¹⁰⁷Sn in the d5/2–g7/2–s1/2–d3/2–h11/2 shell model with pairing and quadrupole forces

¹⁰⁷Sn is modelled as seven neutrons outside an inert ¹⁰⁰Sn core, in the finite basis of the orbits 1d5/2, 0g7/2, 2s1/2, 1d3/2 and 0h11/2 at ε = 0, 0.2, 2.4, 2.6 and 3 MeV. They interact only through pairing of time-reversed states, with G = 0.2 MeV (so that a J = 0 pair in one orbit gains (j + ½)G), and the force −0.04 MeV·(r₁r₂/b²)² P₂(cos θ₁₂) between distinct nucleons, for oscillator orbitals of length b. Bound the ground-state energy E, the lowest of 215,897 levels.

Bounds are rounded outwards (lower ones down, upper ones up). Gaps come from the printed numbers, and each set of other percentages is rounded to sum to 100%, counting any unlisted rest.

Some diagonal elements of the interaction V, in MeV:
d5/2–d5/2, J = 0, 2, 4: −0.88, −0.03, 0.14
d5/2–g7/2, J = 1…6: −0.24, −0.12, 0.05, 0.12, 0.13, −0.10
d5/2–s1/2, J = 2, 3: −0.04, 0.22
g7/2–g7/2, J = 0, 2, 4, 6: −1.09, −0.13, 0.10, 0.10
g7/2–s1/2, J = 3, 4: 0, 0
s1/2–s1/2, J = 0: −0.20
Between J = 0 pairs in d5/2, g7/2, s1/2, d3/2, h11/2, V ≈ [−0.88, −0.72, −0.73, −0.57, −0.85; −0.72, −1.09, −0.40, −0.83, −0.98; −0.73, −0.40, −0.20, −0.60, −0.49; −0.57, −0.83, −0.60, −0.64, −0.69; −0.85, −0.98, −0.49, −0.69, −1.61].

Average over all determinants of (d5/2)⁶ (g7/2)¹. Pair counts times means of the unrounded V are 15·0.01531 for d5/2–d5/2 and 6·0.00343 for d5/2–g7/2. With Σε = 0.2, this centroid gives E ≤ 0.46.

H is the sum over 21 pairs of V + (ε₁ + ε₂)/6, whose lowest eigenvalues are at least −3.300 (J = 0⁺), −0.302 (J = 0⁺), −0.279 (J = 2⁺) and −0.274 (J = 1⁺). So E ≥ 21·(−3.300) ≥ −69.30. By Sasaki's bound one pair state holds at most (7 − 1)/2 = 3 pairs, so filling the multiplets gives E ≥ 3·(−3.300) + 3·(−0.302) + 15·(−0.279) ≥ −15.00.

Minimizing ⟨H⟩ over two-body density matrices that obey necessary conditions gives a lower bound. Coupled to good angular momentum, the matrix has 160 entries. D, Q and G require ⟨O†O⟩ ≥ 0 for O = aa, a†a† and a†a, and T1 and T2 require ⟨O†O + OO†⟩ ≥ 0 for a†a†a† and a†a†a, in blocks labelled by the rank and parity of O. Where a row's optimum clearly violates a block not yet imposed, one is named.
conditions | blocks, largest size | E ≥ | gap | violated eigenvalue | time
D | 17, 9 | −69.29 | 1731% | G(1⁺): −1.5 | 50 ms
DQ | 34, 9 | −69.29 | 1731% | G(1⁺): −1.5 | 0.1 s
DG | 37, 14 | −6.00 | 70% | T2(9/2⁺): −0.24 | 0.2 s
DQG | 54, 14 | −6.00 | 70% | T2(9/2⁺): −0.24 | 0.2 s
+T1 | 81, 37 | −5.83 | 65% | T2(7/2⁺): −0.11 | 1 s
+T2 | 112, 118 | −5.03 | 44% | – | 18 s
From above, Hartree–Fock (0.3 s) gives −0.79 and diagonalization in the better parity sector (108,297 states, 9 s) gives −3.35. So −5.03 ≤ E ≤ −3.35 MeV, with the lower bound from the +T2 row, whose own certificate isn't printed. Gaps to that upper bound are shares of 3.81 MeV, the trial state's gain below the centroid.

In the trial state, the DQG certificate's squares make up its gap of 2.65 MeV (G 69%, D 31%). Of its 20 G blocks, these matter most. Listed, from unrounded values, are the lowest eigenvalue at the DQ optimum, the MeV lost if the block is dropped, its squares' value in the trial state, and the main transitions in its leading square (where that is well determined).
block | eigenvalue | loss | value | transitions
(1⁺) | −1.47 | 0.72 | 0.59 | 84% h11/2→h11/2, 9% g7/2→g7/2, 5% d5/2→d5/2
(3⁺) | −1.47 | 0.66 | 0.56 | 69% h11/2→h11/2, 10% d3/2→g7/2, 8% g7/2→g7/2
(2⁺) | −1.39 | 0.17 | 0.28 | 28% g7/2→d5/2, 25% d5/2→g7/2, 24% d3/2→g7/2
(4⁺) | −1.39 | 0.069 | 0.10 | 37% d3/2→d5/2, 33% s1/2→g7/2, 6% d5/2→d3/2
(3⁻) | −1.02 | 0.037 | 0.04 | 74% h11/2→d5/2, 22% h11/2→g7/2
(5⁺) | −1.47 | 0.028 | 0.10 | 70% d3/2→g7/2, 11% g7/2→d3/2, 10% g7/2→g7/2
(2⁻) | −0.97 | 0.024 | 0.04 | 95% h11/2→g7/2, 5% g7/2→h11/2
(0⁺) | 1.02 | 0.022 | 0.04 | –

The orbits' occupations (uncertified), and the number of pairs in the fullest J = 0 state, with I the total spin:
optimum | d5/2 | g7/2 | s1/2 | d3/2 | h11/2 | pairs | ⟨I²⟩
DQ | 1.77 | 2.11 | 0.50 | 0.88 | 1.74 | 21.00 | −573.3
DQG | 2.62 | 3.33 | 0.24 | 0.38 | 0.43 | 2.18 | 0.02
+T1 | 2.73 | 3.05 | 0.28 | 0.41 | 0.53 | 2.30 | 0.03
+T2 | 2.89 | 3.25 | 0.17 | 0.29 | 0.41 | 2.26 | 0.8
Hartree–Fock | 3.36 | 3.41 | 0.08 | 0.14 | 0 | 0.46 | 20.5
diagonalization | 2.96 | 3.39 | 0.14 | 0.21 | 0.31 | 1.86 | 15.8

The lowest level of each of these spins, with the same H, has these two lower bounds and upper bound:
I | DQG | +T2 | E ≤
1/2 | −5.99 | −5.03 | −1.77
3/2 | −5.95 | −4.99 | −2.07
5/2 | −5.88 | −4.91 | −3.33
7/2 | −5.78 | −4.78 | −3.35
9/2 | −5.65 | −4.60 | −1.57
11/2 | −5.49 | −4.38 | −1.63
13/2 | −5.30 | −4.11 | −1.04
These figures can't order I = 1/2, 3/2, 5/2, 9/2, 11/2 or 13/2 against I = 7/2.